A parabolic quantum dot with Dresselhaus coupling in a magnetic field

An electron in the continuum plane has H = ½π² + 2r² + 0.75(σ_xπ_x − σ_yπ_y) + ½σ_z, with π = p + 1.5(−y, x) for a field B = 3, Pauli matrices σ and ħ = m = e = 1. Enclose E, the lowest level with J = L_z − σ_z/2 = −5/2.

Bounds, including intermediate ones, are rounded outwards (lower ones down, upper ones up). Relative gaps come from the printed numbers.

The Fock–Darwin frequencies are Ω = √(4 + 2.25) = 2.5 and Ω ± B/2 = 4 and 1. With n₊ and n₋ circular quanta, L_z = n₊ − n₋ and the energy is 2.5 + 4n₊ + n₋ + ½σ_z. The coupling raises n₊ while turning ↓ to ↑, with the squared element (0.75·4)²(n₊ + 1)/2.5 = 3.6(n₊ + 1), and raises n₋ while turning ↑ to ↓, with 0.225(n₋ + 1). The sector is a chain with energies aᵢ and bonds bᵢ from i to i + 1:
i | n₊, n₋, spin | aᵢ | bᵢ²
0 | 0, 2, ↑ | 5 | 0.675
1 | 0, 3, ↓ | 5 | 3.6
2 | 1, 3, ↑ | 10 | 0.9
3 | 1, 4, ↓ | 10 | 7.2
4 | 2, 4, ↑ | 15 | 1.125
5 | 2, 5, ↓ | 15 | 10.8
6 | 3, 5, ↑ | 20 | 1.35
7 | 3, 6, ↓ | 20 | 14.4

Read as a gauge field, the coupling costs 0.5625, and the diamagnetic inequality gives H ≥ 2 − 0.5625 − 0.5 = 0.9375. Completing a square on each mode instead leaves 2.5 − 0.5 − 0.9 for ↓ and 2.5 + 0.5 − 0.225 for ↑, so H ≥ 1.1.

Cutting the chain gives upper bounds. For lower bounds, Cauchy–Schwarz trades each bond b of the tail for shifts −w and −b²/w of its two sites. If the tail then stays above ε, there are at most as many levels below ε as negative pivots dᵢ = aᵢ − ε − bᵢ²/dᵢ₊₁.

Keep 3 sites, with w alternating between 0.17 and 0.72 from b₂ on. Site 3 becomes 10 − 0.72 − 0.9/0.17 ≥ 3.985, and site 4 becomes 15 − 0.17 − 7.2/0.72 ≥ 4.830. Every two sites these rise by 3.7 and 0. At ε = 3.825:
  d₂ = 6.175 − 0.17 ≈ 6.005
  d₁ = 1.175 − 3.6/6.005 ≈ 0.5755
  d₀ = 1.175 − 0.675/0.5755 ≈ 0.0021
With no negative pivots, E ≥ 3.825. The plain cut at ε = 3.837 has
  d₂ = 6.163
  d₁ = 1.163 − 3.6/6.163 ≈ 0.57887
  d₀ = 1.163 − 0.675/0.57887 ≈ −0.0031
With one negative pivot, E ≤ 3.837.

Keep 6 sites, with w alternating between 0.72 and 0.088 from b₅ on. Site 6 becomes 20 − 0.088 − 10.8/0.72 ≥ 4.91200000, and site 7 becomes 20 − 0.72 − 1.35/0.088 ≥ 3.93909090. Every two sites these rise by 0 and 2.4. At ε = 3.82609179:
  d₅ = 11.17390821 − 0.72 ≈ 10.4539
  d₄ = 11.17390821 − 1.125/10.4539 ≈ 11.066293
  d₃ = 6.17390821 − 7.2/11.066293 ≈ 5.52328383
  d₂ = 6.17390821 − 0.9/5.52328383 ≈ 6.010961668
  d₁ = 1.17390821 − 3.6/6.010961668 ≈ 0.5750023778
  d₀ = 1.17390821 − 0.675/0.5750023778 ≈ 0.000000021
With no negative pivots, E ≥ 3.82609179. The plain cut at ε = 3.82609255 has
  d₅ = 11.17390745
  d₄ = 11.17390745 − 1.125/11.17390745 ≈ 11.073226466
  d₃ = 6.17390745 − 7.2/11.073226466 ≈ 5.523690458
  d₂ = 6.17390745 − 0.9/5.523690458 ≈ 6.0109729035
  d₁ = 1.17390745 − 3.6/6.0109729035 ≈ 0.57500273727
  d₀ = 1.17390745 − 0.675/0.57500273727 ≈ −0.0000000051
With one negative pivot, E ≤ 3.82609255.

In exact arithmetic, with gaps relative to the oscillator energy 2.5:
sites | first w | lower | upper | relative gap | seconds
1 | 1.3 | 3.6 | 5.1 | 0.60 | 0.03
2 | 0.72 | 3.74 | 4.18 | 0.18 | 0.04
3 | 0.17 | 3.825 | 3.837 | 0.0048 | 0.04
4 | 0.72 | 3.8259 | 3.8272 | 5.2e-4 | 0.04
5 | 0.11 | 3.826091 | 3.826104 | 5.2e-6 | 0.04
6 | 0.72 | 3.82609179 | 3.82609255 | 3.0e-7 | 0.05
8 | 0.72 | 3.82609185054 | 3.82609185073 | 7.6e-11 | 0.04

The eigenstate's weights on sites 0 to 5 are about 0.3076, 0.6279, 0.0625, 0.0018, 1.1e-4 and 1.1e-6 (uncertified). The unrounded weights of all sites give ⟨σ_z⟩ ≈ −0.260.

The lowest level at six values of J:
J | without the coupling | lower | upper
3/2 | 6 | 4.82566 | 4.82567
1/2 | 2 | 1.35688 | 1.35689
−1/2 | 3 | 2.12210 | 2.12211
−3/2 | 4 | 2.95910 | 2.95911
−5/2 | 5 | 3.82609 | 3.82610
−7/2 | 6 | 4.71076 | 4.71077
Of these, J = 1/2 is the lowest. Any other J has n₊ ≥ 2 or n₋ ≥ 4, so its quanta carry at least 4. Completing squares with a share 0.45 of that energy absorbs the coupling, and leaves at least 2.5 + 0.55·4 + min(−0.5 − 0.9/0.45, 0.5 − 0.225/0.45) ≥ 2.200, so J = 1/2 is the ground state.